The Lipkin–Meshkov–Glick model with 50 fermions: bounds from sums of squares

50 fermions occupy two 50-fold levels a distance 120 apart, in the multiplet of largest quasi-spin. They have the pair-scattering term −(S₊² + S₋²)/2. On the 51 states of S = 25, with [S_x, S_y] = iS_z,
H = −S_x² + S_y² + 120 S_z.
Bound the lowest eigenvalue E.

After allowing for any numerical error, bounds are rounded outwards (lower ones down, upper ones up). Gaps and percentages come from the printed numbers, unless stated otherwise.

A coherent state along the unit vector n has ⟨S_x²⟩ = 612.5 n_x² + 12.5, so ⟨H⟩ = −612.5 n_x² + 612.5 n_y² + 3000 n_z. At n = (0, 0, −1), E ≤ −3000.00. At the unrounded minimum the curvatures of ⟨H⟩/S are 71.00 and 169.0, so harmonic fluctuations would lower its −3000.000 by (√169.0 − √71.00)²/4, to −3005.230 (uncertified). With m the projection on the unrounded best n, the states m = 24 and 23 lie 120 and 240 above m = 25, and |⟨25|H|23⟩| ≈ 35.0. Mixing m ≥ 23 gives E ≤ −3004.999, m ≥ 21 gives E ≤ −3005.295 and m ≥ 17 gives E ≤ −3005.310.

Berezin–Lieb. H is an integral over coherent-state projectors, which resolve the identity, of a function found by S_x → 26 n_x and S_x² → 26·26.5 n_x² − 13. So E is at least that function's minimum on the sphere. The function is −689 n_x² + 689 n_y² + 3120 n_z. Adding 1557.14 (n² − 1) and completing squares, E ≥ −1557.14 − 1560²/1557.14 ≥ −3120.01.

Real squares. Adding 2.35 times the Casimir S_x² + S_y² + S_z² = 650 gives H + 1527.5 = 1.35 S_x² + 3.35 S_y² + 2.35 S_z² + 120 S_z. Completing each square, E ≥ −1527.5 − 60²/2.35 ≥ −3059.42. Equality would need the sharp values S_x = 0, S_y = 0 and S_z ≈ −25.5, against ΔS_x ΔS_y ≥ |⟨S_z⟩|/2 ≈ 12.75.

Complex squares are positive too, and bring in the commutators:
A = 1.362 S_x − 2.1398 iS_y, A†A = 1.855044 S_x² + 4.57874404 S_y² + 2.9144076 S_z,
B = 2.362 S_z + 58.9301, B†B = 5.579044 S_z² + 278.3857924 S_z + 3472.75668601.
With 2.362 times the Casimir,
H + 1535.3 = 1.362 S_x² + 3.362 S_y² + 2.362 S_z² + 120 S_z = A†A/1.362 + B†B/2.362 + r S_y² − 58.9301²/2.362,
where r = 3.362 − 2.1398²/1.362 ≈ 0.00022 > 0. So E ≥ −1535.3 − 58.9301²/2.362 ≥ −3005.57.

Diagonalization gives E ≤ −3005.31007, which is about 5.31 below the best coherent state's −3000.000. Gaps are shares of that 5.31. The ground state's unrounded moments give ⟨A†A/1.362⟩ ≈ 0.013, ⟨B†B/2.362⟩ ≈ 0.24 and ⟨r S_y²⟩ ≈ 0.0018. The harmonic estimate is too high by 1.5%. The best sums of squares of polynomials of degree d in the spin give these bounds, beside the (uncertified) moments of their dual solutions. Each row has its own certificate, which isn't printed, so d = 1 can beat the rounded squares above.
d | operators | E ≥ | gap | ⟨S_x²⟩ | ⟨S_y²⟩ | ⟨S_z²⟩ | ⟨S_z⟩ | time
1 | 4 | −3005.55934 | 4.7% | 19.60 | 7.94 | 622.46 | −24.95 | 20 ms
2 | 9 | −3005.31008 | 0.00019% | 19.18 | 8.12 | 622.70 | −24.95 | 80 ms
exact | – | −3005.31008 | – | 19.18 | 8.12 | 622.70 | −24.95 | –

For other spins, with the linear terms multiplied by S/25, the energy, that scale and each method's gap are below. The row S = 25 uses the figures above, and the others unrounded ones.
S | E ≤ | scale | Berezin–Lieb | real squares | d = 1 | d = 2
6 | −173.97 | 1.17 | 2362% | 1084% | 21% | ≤0.01%
25/2 | −752.58 | 2.58 | 2222% | 1039% | 9.5% | ≤0.01%
25 | −3005.31 | 5.31 | 2160% | 1019% | 4.7% | 0.00019%
50 | −12010.76 | 10.8 | 2129% | 1009% | 2.3% | ≤0.01%
100 | −48021.67 | 21.7 | 2115% | 1004% | 1.2% | ≤0.01%